When does the finite-range well 2 − r first bind in the s wave? Pointwise and averaged bounds

Take H = −∇² − g v(r) (ħ = 1, mass ½) in the continuum in three dimensions, with v(r) = 2 − r for r < 1 and v = 0 beyond. Bound states with ℓ = 0 appear at g = g₁, g₂, …. Write the radial function at zero energy as f, and bound g₁ by iterating from f₀ = 1 − r²/3. Compare the start 1 − r⁴/5, and the case of ℓ = 1.

Bounds are rounded outwards (lower ones down, upper ones up), and Temple's parameter ρ is rounded down. Errors and gaps come from the printed numbers.

Let h = Gf be the bounded solution of −h″ − 2h′/r = v f on r ≤ 1 with h′(1) = −h(1), which joins on to the radial function 1/r outside. G has a positive kernel and eigenvalues 1/gⱼ, so g₁ lies between the extremes of f/Gf for any positive f (Collatz–Wielandt). Put fₙ₊₁ = Gfₙ.

v f₀ = 2 − r − 2r²/3 + r³/3
f₁ = 17/30 − r²/3 + r³/12 + r⁴/30 − r⁵/90
f₀/f₁ has its minimum 1/(17/30) = 30/17 ≈ 1.7647 at r = 0, and has its maximum (2/3)/(61/180) = 120/61 ≈ 1.9672 at r = 1. Indeed f₀ − (30/17)f₁ = r²(26 − 15r − 6r² + 2r³)/102 ≥ 0.
v f₁ = 17/15 − 17r/30 − 2r²/3 + r³/2 − r⁴/60 − r⁵/18 + r⁶/90
f₂ = 169/560 − 17r²/90 + 17r³/360 + r⁴/30 − r⁵/60 + r⁶/2520 + r⁷/1008 − r⁸/6480
f₁/f₂ has its minimum (17/30)/(169/560) = 952/507 ≈ 1.8777 at r = 0, and has its maximum (61/180)/(1615/9072) = 15372/8075 ≈ 1.9037 at r = 1.
v f₂ = 169/280 − 169r/560 − 17r²/45 + 17r³/60 + 7r⁴/360 − r⁵/15 + 11r⁶/630 + r⁷/630 − 59r⁸/45360 + r⁹/6480
f₃ = 159041/997920 − 169r²/1680 + 169r³/6720 + 17r⁴/900 − 17r⁵/1800 − r⁶/2160 + r⁷/840 − 11r⁸/45360 − r⁹/56700 + 59r¹⁰/4989600 − r¹¹/855360
f₂/f₃ has its minimum (169/560)/(159041/997920) = 301158/159041 ≈ 1.8936 at r = 0, and has its maximum (1615/9072)/(1756/18711) = 53295/28096 ≈ 1.8969 at r = 1.

G is symmetric, so aᵢ₊ⱼ = ∫₀¹ r² v fᵢ fⱼ dr depends only on i + j, and each aₖ/aₖ₊₁ is a Rayleigh quotient above g₁.
a₀ = 2/3 − 1/4 − 4/15 + 1/9 + 2/63 − 1/72 = 703/2520 ≈ 0.2789683
a₁ = 17/45 − 17/120 − 47/225 + 31/270 + 37/1260 − 1/36 + 1/540 + 1/540 − 1/2970 = 6791/46200 ≈ 0.1469913, a₀/a₁ = 38665/20373 ≈ 1.897855
a₂ ≈ 0.07751872, a₁/a₂ = 28603692/15084709 ≈ 1.896204
a₃ ≈ 0.04088535, a₂/a₃ ≈ 1.896002
a₄ ≈ 0.02156426, a₃/a₄ ≈ 1.895977

Temple's inequality needs a number ρ ≤ g₂. Here Tr G = ∫₀¹ r v dr = 2/3 ≈ 0.66667, so g₁ ≤ a₁/a₂ ≤ 1.897 gives g₂ ≥ 1/(2/3 − 1/1.897) ≥ 7.16. With ρ = 7.16, g₁ ≥ (ρaₖ₊₁ − aₖ)/(ρaₖ₊₂ − aₖ₊₁) if the numerator is positive, and k = 0 gives about 0.773490/0.408043. The row for fₙ gives the extremes of fₙ₋₁/fₙ, and then Temple's lower and Rayleigh's upper bound from the unrounded moments up to a₂ₙ, each pair with its relative gap.

iterate | least ratio | greatest | gap/g₁ | Temple | Rayleigh | gap/g₁
f₁ | 1.76 | 1.968 | 11% | 1.89560 | 1.89621 | 0.032%
f₂ | 1.877 | 1.9037 | 1.4% | 1.8959683 | 1.8959774 | 0.00048%
f₃ | 1.8935 | 1.89689 | 0.18% | 1.895973766 | 1.895973906 | 7.4×10⁻⁶%

A validated node count gives 1.895973850 < g₁ < 1.895973852, and g₂ ≈ 15.23. Measured from the middle of that interval, the last step divided the least ratio's error by 7.7 and Rayleigh's by 65.

Starting instead from f₀ = 1 − r⁴/5:
v f₀ = 2 − r − 2r⁴/5 + r⁵/5
f₁ = 22/35 − r²/3 + r³/12 + r⁶/105 − r⁷/280
f₀/f₁ has its minimum 1/(22/35) = 35/22 ≈ 1.5909 at r = 0, and has its maximum (4/5)/(323/840) = 672/323 ≈ 2.0805 at r = 1. Indeed f₀ − (35/22)f₁ = r²(1400 − 350r − 528r² − 40r⁴ + 15r⁵)/2640 ≥ 0.
v f₁ = 44/35 − 22r/35 − 2r²/3 + r³/2 − r⁴/12 + 2r⁶/105 − r⁷/60 + r⁸/280
f₂ = 25657/75600 − 22r²/105 + 11r³/210 + r⁴/30 − r⁵/60 + r⁶/504 − r⁸/3780 + r⁹/5400 − r¹⁰/30800
f₁/f₂ has its minimum (22/35)/(25657/75600) = 47520/25657 ≈ 1.8521 at r = 0, and has its maximum (323/840)/(5963/29700) = 159885/83482 ≈ 1.9152 at r = 1.
a₀ = 2/3 − 1/4 − 4/35 + 1/20 + 2/275 − 1/300 = 8231/23100 ≈ 0.3563203
a₁ = 8835019/47297250 ≈ 0.1867977, a₀/a₁ = 33705945/17670038 ≈ 1.907520
a₂ ≈ 0.09845061, a₁/a₂ ≈ 1.897375
So a₁/a₂ gives g₁ ≤ 1.8974, an error of 0.075% instead of 0.012%, and f₁/f₂ lies between 1.852 and 1.916, a gap of 3.4% instead of 1.4%.

For ℓ = 1, the radial function is r f, −h″ − 4h′/r = v f with h′(1) = −3h(1), and aᵢ₊ⱼ = ∫₀¹ r⁴ v fᵢ fⱼ dr. From f₀ = 1 − 3r²/5:
v f₀ = 2 − r − 6r²/5 + 3r³/5
f₁ = 73/450 − r²/5 + r³/18 + 3r⁴/70 − 3r⁵/200
f₀/f₁ has its minimum 1/(73/450) = 450/73 ≈ 6.1644 at r = 0, and has its maximum (2/5)/(23/504) = 1008/115 ≈ 8.7652 at r = 1. Indeed f₀ − (450/73)f₁ = r²(6468 − 3500r − 2700r² + 945r³)/10220 ≥ 0.
v f₁ = 73/225 − 73r/450 − 2r²/5 + 14r³/45 + 19r⁴/630 − 51r⁵/700 + 3r⁶/200
f₂ = 47179/2116800 − 73r²/2250 + 73r³/8100 + r⁴/70 − 7r⁵/900 − 19r⁶/34020 + 51r⁷/49000 − 3r⁸/17600
f₁/f₂ has its minimum (73/450)/(47179/2116800) = 343392/47179 ≈ 7.2785 at r = 0, and has its maximum (23/504)/(26549/4677750) = 853875/106196 ≈ 8.0406 at r = 1.
a₀ = 2/5 − 1/6 − 12/35 + 3/20 + 2/25 − 9/250 = 887/10500 ≈ 0.08447619
a₁ = 866711/81081000 ≈ 0.01068945, a₀/a₁ = 6849414/866711 ≈ 7.902766
a₂ ≈ 0.00136193849, a₁/a₂ ≈ 7.848700
a₃ ≈ 0.000173844613, a₂/a₃ ≈ 7.834229
a₄ ≈ 0.0000222016438, a₃/a₄ ≈ 7.830259
Tr G = 2/9 ≈ 0.22222 and g₁ ≤ a₁/a₂ ≤ 7.849 allow ρ = 10.5. Temple's quotient at f₂ is about 0.000463430/0.0000592726, so the moments give 7.818 ≤ g₁ ≤ 7.8303, while f₁/f₂ lies between 7.27 and 8.05. These gaps are 0.16% and 10% of the node count's g₁ ≈ 7.829.